The magnetization curve of a spin-(1, ½, ½) Heisenberg strip with three sites, one hexagon and one octagon per cell

Each cell n ∈ ℤ has spins aₙ, bₙ and cₙ of lengths 1, ½ and ½ (ħ = 1), and

H = H₀ − h Sᶻ_total, with H₀ = Σₙ [aₙ·bₙ + bₙ·aₙ₊₁ + aₙ·cₙ + cₙ·aₙ₊₂].

Bound M, the ground state's Sᶻ per cell, for h ≥ 0.

Bounds on energies, M and h are rounded outwards (lower ones down, upper ones up). Widths come from the printed bounds.

Let e(h) be the ground-state energy per cell. At h = 2.8, the translates of

K = 0.4 a₂·b₂ + 0.6 a₃·b₃ + b₂·a₃ + a₃·c₃ + c₁·a₃ − 0.3 aᶻ₂ − 2.5 aᶻ₃ − 2.1 bᶻ₂ − 0.7 bᶻ₃ − 1.4 cᶻ₁ − 1.4 cᶻ₃

add up to H. The cluster also holds c₂, which this operator leaves free but the sectors count. The lowest sectors of K begin at −4.213 for total Sᶻ = ½ (66 states), −4.359 for 3/2 (47), −4.359 for 5/2 (23) and −4.350 for 7/2 (7). So e(2.8) ≥ −4.359.

Below, L ≤ e comes in the same way from clusters of up to ten spins, with optimized weights. These are separate certificates, which are not printed, and L(2.8) = −4.273 improves on the bound from K. A matrix-product state with ⟨H₀⟩ ≤ ε and magnetization m (both rounded safely) gives e ≤ U = ε − hm, rounded up. Reversing all spins shows that M ≥ 0 for h > 0. A ground state at h is a trial state at h′, so (h′ − h)M ≤ U(h) − L(h′), and the best h′ on each side gives the last column. A cluster certificate proves M = 2 for h > 4.001.

h | ε | m | U | L | proved M
0 | −2.7134 | 0 | −2.7134 | −2.868 | within ±0.30
0.4 | −2.6892 | 0.1072 | −2.732 | −2.891 | 0 to 0.44
0.8 | −2.5975 | 0.2593 | −2.8049 | −2.953 | 0 to 0.58
1.2 | −2.437 | 0.4196 | −2.9405 | −3.079 | 0.06 to 0.74
1.6 | −2.2018 | 0.5874 | −3.1416 | −3.265 | 0.23 to 0.89
2 | −1.8743 | 0.769 | −3.4123 | −3.53 | 0.41 to 1.08
2.4 | −1.4367 | 0.9677 | −3.7591 | −3.851 | 0.61 to 1.26
2.8 | −0.9082 | 1.171 | −4.187 | −4.273 | 0.84 to 1.43
3.2 | −0.2959 | 1.375 | −4.6959 | −4.766 | 1.05 to 1.59
3.6 | 0.5217 | 1.6149 | −5.2919 | −5.328 | 1.31 to 1.78
4 | 2.00001 | 2 | −5.99999 | −6.00001 | 1.67 to 2
4.4 | 2 | 2 | −6.8 | −6.8 | 2

The trial magnetization rises at every step of this grid until it saturates.

At h = 2, the rows 1.2 and 2.8 give (−3.079 + 3.4123)/0.8 ≤ M ≤ (−3.4123 + 4.273)/0.8. That interval depends on the cluster (a run of sites in the order a₁, b₁, c₁, a₂, …) as follows.

best of up to three clusters of each length, by the sum of both L | L(1.2) | L(2.8) | M(2) | width, as a part of saturation | time
c₁…a₃ | −3.63 | −4.562 | 0 to 1.44 | 72% | 0.05 s
b₁…a₃ | −3.503 | −4.52 | 0 to 1.39 | 70% | 0.1 s
a₁…a₃ | −3.229 | −4.362 | 0.22 to 1.19 | 49% | 0.2 s
c₁…a₄ | −3.132 | −4.305 | 0.35 to 1.12 | 39% | 0.4 s
a₁…c₃ | −3.103 | −4.277 | 0.38 to 1.09 | 36% | 1 s
first table (up to 10 spins) | −3.079 | −4.273 | 0.41 to 1.08 | 34% | 3 s

The rounded table can't prove an exactly flat plateau, but it limits how wide one can be. A state of magnetization M has ⟨H₀⟩ ≥ L + hM for every row of the first table. To be a ground state it must lie at or below every trial energy, which is possible only between the fields listed here for chosen values of M.

M | ⟨H₀⟩ ≥ | lowest h | highest h
0 | −2.868 | 0 | (−2.437 + 2.868)/0.4196 ≤ 1.03
1 | −1.451 | (−1.451 + 1.8743)/(1 − 0.769) ≥ 1.83 | (−0.2959 + 1.451)/(1.375 − 1) ≤ 3.09